Weighted clusters for the transverse-field Ising antiferromagnet on the bilayer triangular lattice, J = (1, 0.5), h = 2.5

Spins 1/2 with Pauli matrices X, Y, Z sit on the infinite bilayer triangular lattice. Its 2D cell has two sites (A1, A2), and A1(1,0) is A1 shifted by (1,0) cells. Each cell's seven bonds form two symmetry classes:
class 1, J₁ = 1: A1–A1(1,0), A1–A1(0,1), A1–A1(1,−1), A2–A2(1,0), A2–A2(0,1), A2–A2(1,−1) (in a layer, making separate nets)
class 2, J₂ = 0.5: A1–A2 (rungs, making dimers)
H = Σ J ZᵢZⱼ − h Σ Xᵢ counts each bond once, with h = 2.5. Bound the ground-state energy per site, e.

Bounds are rounded outwards (lower ones down, upper ones up). Unless stated otherwise, gaps and percentages come from the printed numbers.

Let z₁, z₂ be the means of ⟨ZZ⟩ over each class and x that of ⟨X⟩ over the sites. Then e = 3z₁ + 0.25 z₂ − 2.5 x. A site's X term anticommutes with its half of its bonds, of norm 3.25. Their squares add, so e ≥ −√(2.5² + 3.25²) ≥ −4.1004.

Any state bounds e from above. These repeat a unit along the given cell vectors, perhaps with commuting or disjoint gates on top, so that interval arithmetic can evaluate them on the infinite lattice.
optimized unit | repeated by | e ≤
six unentangled spins | (1,1) (1,−2) | −2.5952
six spins with 21 commuting gates exp(−iθSᶻSᶻ), one a bond, in local axes | (1,1) (1,−2) | −2.7175
two 12-site clusters | (3,0) (2,−4) | −2.6694
two 12-site clusters joined by six 4-site gates | (3,0) (2,−4) | −2.7114

For Anderson's cluster bound, spread one cell's total couplings, 6 for z₁, 0.5 for z₂ and −5 for x, over the matching terms in a cluster, to make an operator W. Averaged over its symmetry copies, ⟨W⟩ = 2e in the ground state, so e ≥ λ/2 for its lowest eigenvalue λ. The weights can be tuned, and other terms added with weights that cancel over equivalent places, since neither changes that average. These are six of 42 clusters tried with tuned weights, each the best trade-off of bound and simplicity in its size range, except II, picked as a weaker contrast:
I, a class-1 bond with three of its ten neighbours: A1, A1(1,0), A2, A1(0,1), A1(1,−1)
II, a class-1 triangle with three of its twelve neighbours: A1, A1(1,0), A1(0,1), A2, A2(1,0), A2(0,1)
III, A1 with six of its seven neighbours: A1, A1(−1,0), A1(0,−1), A1(−1,1), A1(0,1), A1(1,−1), A2
IV, A1 with its seven neighbours: A1, A2, A1(1,0), A1(−1,0), A1(0,1), A1(0,−1), A1(1,−1), A1(−1,1)
V, a class-1 bond with nine of its ten neighbours: A1, A1(1,0), A1(0,1), A1(1,−1), A1(0,−1), A1(−1,1), A1(−1,0), A1(1,1), A1(2,−1), A1(2,0), A2
VI, a class-1 bond with its ten neighbours: A1, A1(1,0), A1(0,1), A1(1,−1), A2, A2(1,0), A1(−1,0), A1(2,0), A1(0,−1), A1(1,1), A1(−1,1), A1(2,−1)

The table has certified lower bounds on e, with the number of free weights in brackets. The gap is from a row's best bound to the best trial state's energy, relative to that energy's magnitude, 2.7175.
cluster | sites | bonds by class | equal weights | tuned weights | added pair terms | added three-site terms | gap | seconds
I | 5 | 5+1 | −3.1267 | −2.9651 (5) | −2.9012 (12) | −2.8974 (30) | 6.6% | 0.1
II | 6 | 6+3 | −3.0322 | none free | none free | none free | 12% | <0.1
III | 7 | 9+1 | −3.0249 | −2.8864 (8) | −2.8511 (28) | −2.8457 (118) | 4.7% | 0.7
IV | 8 | 12+1 | −2.9767 | −2.8506 (3) | −2.8461 (5) | −2.8454 (12) | 4.7% | 0.4
V | 11 | 19+1 | −2.9439 | −2.8279 (17) | −2.8002 (82) | not run | 3.0% | 8
VI | 12 | 20+2 | −2.9414 | −2.8179 (10) | −2.7934 (49) | not run | 2.8% | 5
On VI, tuned weights close 55% of the gap from −2.9414 and added pair terms 11%. The 5 sites of I beat the 6 of II by 0.1348.

Number the sites of VI from 1 to 12. Each row's terms share its weight evenly.
for | terms | equal weight | mean in a ground state of that W | tuned weight
z₁ | 1–2 | 0.3 | −0.317 | 0.81
z₁ | 1–3, 1–4, 2–3, 2–4 | 1.2 | −0.169 | 2.11
z₁ | 1–7, 2–8 | 0.6 | −0.163 | 0.63
z₁ | 1–9, 1–11, 2–10, 2–12 | 1.2 | −0.139 | 1.43
z₁ | 3–10, 3–11, 4–9, 4–12 | 1.2 | −0.326 | 0.64
z₁ | 5–6 | 0.3 | −0.413 | 0
z₁ | 7–9, 7–11, 8–10, 8–12 | 1.2 | −0.324 | 0.38
z₂ | 1–5, 2–6 | 0.5 | −0.390 | 0.5
x | 1, 2 | −5/6 | 0.789 | −3.43
x | 3, 4 | −5/6 | 0.837 | −0.74
x | 5, 6 | −5/6 | 0.854 | −0.15
x | 7, 8 | −5/6 | 0.860 | −0.16
x | 9, 10, 11, 12 | −5/3 | 0.864 | −0.52
Equal weights let z₁ be −0.413 on 5–6 but −0.139 on the equivalent 1–9. Tuning gives these two terms the weights 0 and 0.36, and both means become −0.188 in a mixture of the tuned W's lowest states. With these rounded weights, interval Cholesky factorization proves W ≥ −5.6358, so e ≥ −2.8179.

That optimum still tells apart operators that the lattice makes equivalent. Added terms equalize the sets (a), (b) and (c) in turn, each the best of up to four tried, using twelve of the 39 further free weights.
set | added terms | mean just before its turn | weight
(a) | Y₁Y₁₀, Y₁Y₁₂, Y₂Y₉, Y₂Y₁₁ | −0.027 | 0.31
(a) | Y₃Y₄ | −0.117 | −0.15
(a) | Y₃Y₈, Y₄Y₈, Y₃Y₇, Y₄Y₇ | −0.093 | −0.14
(a) | Y₁₀Y₁₂, Y₉Y₁₁ | −0.143 | −0.02
(b) | Y₁Y₆, Y₂Y₅ | −0.006 | 0.19
(b) | Y₃Y₅, Y₃Y₆, Y₄Y₅, Y₄Y₆ | −0.118 | −0.11
(b) | Y₅Y₇, Y₆Y₈ | −0.155 | −0.03
(b) | Y₅Y₉, Y₆Y₁₀, Y₅Y₁₁, Y₆Y₁₂ | −0.141 | −0.05
(c) | Y₁Y₂ | 0.128 | 0.04
(c) | Y₁Y₃, Y₁Y₄, Y₂Y₃, Y₂Y₄ | 0.152 | 0.66
(c) | Y₂Y₈, Y₁Y₇ | 0.136 | −0.21
(c) | Y₂Y₁₀, Y₂Y₁₂, Y₁Y₉, Y₁Y₁₁ | 0.127 | −0.5
(c) | Y₃Y₁₀, Y₄Y₁₂, Y₄Y₉, Y₃Y₁₁ | 0.150 | 0
(c) | Y₅Y₆ | 0.115 | −0.01
(c) | Y₇Y₉, Y₇Y₁₁, Y₈Y₁₀, Y₈Y₁₂ | 0.175 | 0.02
The 13 earlier weights are now 1.06, 2.9, 0.34, 1.04, 0.49, 0.01, 0.16, 0.5, −3.68, −0.85, −0.18, −0.11, −0.18. With this rounding, W ≥ −5.5982, so e ≥ −2.7991, a gain of 0.0188. With unrounded weights, the three steps bring 41.4%, 37.4% and 21.2% of the gain. The table's −2.7934 comes from a separate certificate, with all 49 free weights tuned to seven decimals.

The best lower bound is the table's entry for VI with added pair terms, whose certificate isn't printed. So −2.7934 ≤ e ≤ −2.7175, which is 0.1223 to 0.1982 below the unentangled state's −2.5952. Diagonalizing 16 sites with periods (3,−2) (1,2) gives an uncertified −2.7058, which the upper bound rules out for the infinite lattice.
uncertified mean | optimum of cluster VI | best trial state | difference × coefficient in e
z₁ | −0.1821 | −0.1354 | 0.1401
z₂ | −0.2594 | −0.1475 | 0.0280
x | 0.8729 | 0.9097 | −0.0920
The last column adds up to 0.0761, which differs from cluster VI's gap of 0.0759 owing to rounding.

Retuning cluster V, without added terms, at other values of h gives these bounds, beside its uncertified means:
h | e ≥ | z₁ | z₂ | x
1 | −1.6925 | −0.31 | −0.67 | 0.60
1.5 | −2.0236 | −0.27 | −0.55 | 0.72
2 | −2.4068 | −0.23 | −0.42 | 0.81
3 | −3.2732 | −0.16 | −0.26 | 0.91
3.5 | −3.7338 | −0.14 | −0.21 | 0.93
4.5 | −4.6810 | −0.11 | −0.15 | 0.96
Used as a trial state at another h, the original ground state has energy e + (−x)(h − 2.5), which can't be below that row's bound. Since e ≤ −2.7175, h = 4.5 gives x ≤ (−4.6810 + 2.7175)/(−2) ≤ 0.982 and h = 1.5 gives x ≥ (−2.0236 + 2.7175)/1 ≥ 0.693.